Weighted cluster bounds for the attractive Hubbard model on the trimerized chain at n = 1

Spin-½ electrons move on an infinite one-dimensional lattice with sites A, B and C in each cell. Each cell's bonds, with the far end's cell offset in brackets, are of two types:
  α (in trimers): A–B, B–C, with t = 1
  β (between trimers): C–A(1), with t = 0.7
Each site has two bonds.

  H = −Σ_bonds t T_ij + Σ_sites (U/2) q_i²,

with T_ij = Σ_σ (c†_iσ c_jσ + h.c.) and q_i = n_i − 1. Here U = −4. There is n = 1 electron per site, and e is the ground-state energy per site. How well do clusters of 2 to 7 sites, and stars, bound e from below?

Bounds are rounded outwards (lower ones down, upper ones up), and levels are rounded down unless marked “about”. Unless stated otherwise, gaps and percentages come from the printed numbers.

Single bonds. Sharing each site's terms equally among its bonds writes H as a sum of two-site operators h.
  α, 2 per cell (1 = A, 2 = B): h = −T_12 − (q_1² + q_2²). Its covalent and even ionic singlets form [[0, −2], [−2, −2]]. With N = 0 to 4 electrons the lowest levels are −2, −2, −1 − √5 ≥ −3.2361, −2 and −2.
  β, 1 per cell (1 = C, 2 = A): h = −0.7 T_12 − (q_1² + q_2²). Its covalent and even ionic singlets form [[0, −1.4], [−1.4, −2]]. The levels are −2, −1.7, −1 − 0.2√74 ≥ −2.7205, −1.7 and −2.
The minima add, so e ≥ [2 × (−3.2361) − 2.7205]/3 ≥ −3.0643.

Stars. Give each site its own terms and half of each of its bonds. Its neighbours then enter through a single orbital 2, with hopping ½√(Σt²).
  A and C: Σt² = 1² + 0.7², so h = −√0.3725 T_12 − 2 q_1², with lowest levels −2, −1 − 0.15√61 ≥ −2.1716, −1 − 0.1√249 ≥ −2.5780, −1 − 0.15√61 ≥ −2.1716 and −2 for N = 0 to 4.
  B: Σt² = 2 × 1², so h = −√0.5 T_12 − 2 q_1², with lowest levels −2, −1 − 0.5√6 ≥ −2.2248, −1 − √3 ≥ −2.7321, −1 − 0.5√6 ≥ −2.2248 and −2 for N = 0 to 4.
So e ≥ [2 × (−2.5780) − 2.7321]/3 ≥ −2.6294.

Upper bounds come from trial states. Uncorrelated sites, filled at random so as to minimize just the on-site terms, have energy −2. A BCS state (on-site pair amplitudes up to 0.41) gives e ≤ −2.3941. Matrix-product states of bond dimension 16, 40 and 100 give e ≤ −2.4890, −2.4902 and −2.4903. A gap is the distance from a lower bound to −2.4903, relative to the energy −2 + 2.4903 = 0.4903 gained over the uncorrelated sites.

Anderson's clusters. Averaging a ground state over the lattice's symmetries keeps its energy and gives equivalent terms equal means. The equivalent sites are A ~ C. So if a cluster operator h has the same total coefficient, for each type of term, as one cell of H, then 3e = ⟨h⟩, which is at least the lowest level λ of h over all sectors of particle number and Sᶻ. Particle–hole symmetry makes a chemical potential unnecessary. A cluster's means refer to the lowest state of h, or to a mixture if there are several. The table gives the lower bound on e when each total is shared equally, and when the shares are optimized. Sites are named by position, so B1 is site B of cell 1.
row | sites | bonds | largest sector | equal weights | optimized | gap | seconds
(a) | B0 C0 A1 | 1α 1β | 9 | −2.8618 | −2.7184 | 47% | <0.1
(b) | B0 C0 A1 B1 | 2α 1β | 36 | −2.7149 | −2.7149 | 46% | <0.1
(c) | A0 B0 C0 A1 B1 | 3α 1β | 100 | −2.5870 | −2.5245 | 7.0% | 0.1
(d) | A0 B0 C0 A1 B1 C1 | 4α 1β | 400 | −2.6059 | −2.5180 | 5.6% | 0.2
(e) | B0 C0 A1 B1 C1 A2 B2 | 4α 2β | 1225 | −2.5931 | −2.5062 | 3.2% | 0.7
With equal weights (d) and (e) each lose to some smaller cluster. Optimized, (c) with 5 sites beats every equal-weight row.

Number the sites as listed, from 1. Row (a) has bonds α 12, β 23. Its optimized weights round to
  h = −2 T_12 − 0.7 T_23 − 4.01 q_2² + 0.01 q_3² − 2 q_1².
With 0, 1, 2, … electrons the lowest levels are about −6.00, −6.21, −8.156, −8.152, −8.156, −6.21, −6.00. The proved minimum gives e ≥ −8.1558/3 = −2.7186. A separate certificate, not shown, has less rounded coefficients, and its own minimum over all particle numbers gives −2.7184.

Row (c) has bonds α 12 23 45, β 34. Its optimized weights round to
  h = −0.61 T_12 − 1.07 T_23 − 0.32 T_45 − 0.7 T_34 − 0.24 q_1² − 2.39 q_3² − 1.37 q_4² − 2.07 q_2² + 0.07 q_5².
The levels are about −6.00, −6.15, −7.19, −7.33, −7.573, −7.575, −7.573, −7.33, −7.19, −6.15, −6.00. The proved minimum gives e ≥ −7.5749/3 ≥ −2.5250. A separate certificate with less rounded coefficients gives −2.5245.

Row (d) has bonds α 12 23 45 56, β 34. Its optimized weights round to
  h = −0.6(T_12 + T_56)/2 − 1.4(T_23 + T_45)/2 − 0.7 T_34 − 0.16(q_1² + q_6²)/2 − 3.84(q_3² + q_4²)/2 − 2(q_2² + q_5²)/2.
The levels are about −6.00, −6.05, −6.91, −6.96, −7.47, −7.44, −7.554, −7.44, −7.47, −6.96, −6.91, −6.05, −6.00. The proved minimum gives e ≥ −7.5540/3 = −2.5180.

Row (e) has bonds α 12 34 45 67, β 23 56. In its certificate, h is the sum over rows of the coefficient times the average of the operators.
operators | equal share | mean at equal shares (uncertified) | optimized coefficient, rounded
T_ij on α bonds, total −2:
  T_12, T_67 | 1/2 | 1.48 | −0.25
  T_34, T_45 | 1/2 | 1.11 | −1.75
q_i² on A and C, total −4:
  q_2², q_6² | 1/2 | 0.80 | −1.02
  q_3², q_5² | 1/2 | 0.83 | −2.98
q_i² on B, total −2:
  q_1², q_7² | 2/3 | 0.82 | 0.03
  q_4² | 1/3 | 0.75 | −2.03
The terms that leave no choice add −0.7(T_23 + T_56)/2.
The levels are about −6.00, −6.05, −7.13, −7.18, −7.40, −7.44, −7.518, −7.518, −7.518, −7.44, −7.40, −7.18, −7.13, −6.05, −6.00. The proved minimum gives e ≥ −7.5185/3 ≥ −2.5062. Equal weights let ⟨T_12⟩ exceed ⟨T_34⟩ by 0.37, and the optimum brings both to about 1.06.

Reweighting (e) gains 0.0869, or 85% of its gap at equal weights. By the unrounded bounds of separate runs, reweighting only q_i² gives 22% of that gain and only T_ij gives 22%.

The gap 0.0159 of (e) splits among the terms of H by the difference of their uncertified means:
term | coefficient per site | mean in the bound | in the best trial state | part of the gap
T_ij on α bonds | −2/3 | 1.05773 | 1.02416 | 0.0224
T_ij on β bonds | −7/30 | 0.75744 | 0.68676 | 0.0165
q_i² on A and C | −4/3 | 0.82379 | 0.83752 | −0.0183
q_i² on B | −2/3 | 0.78881 | 0.79597 | −0.0048
These approximate parts add up to 0.0158.

Result: −2.5062 ≤ e ≤ −2.4903, a gap of 3.2%. The lower bound comes from row (e), as worked above. The best mean-field energy found, −2.3941, is too high by 0.0962 to 0.1121.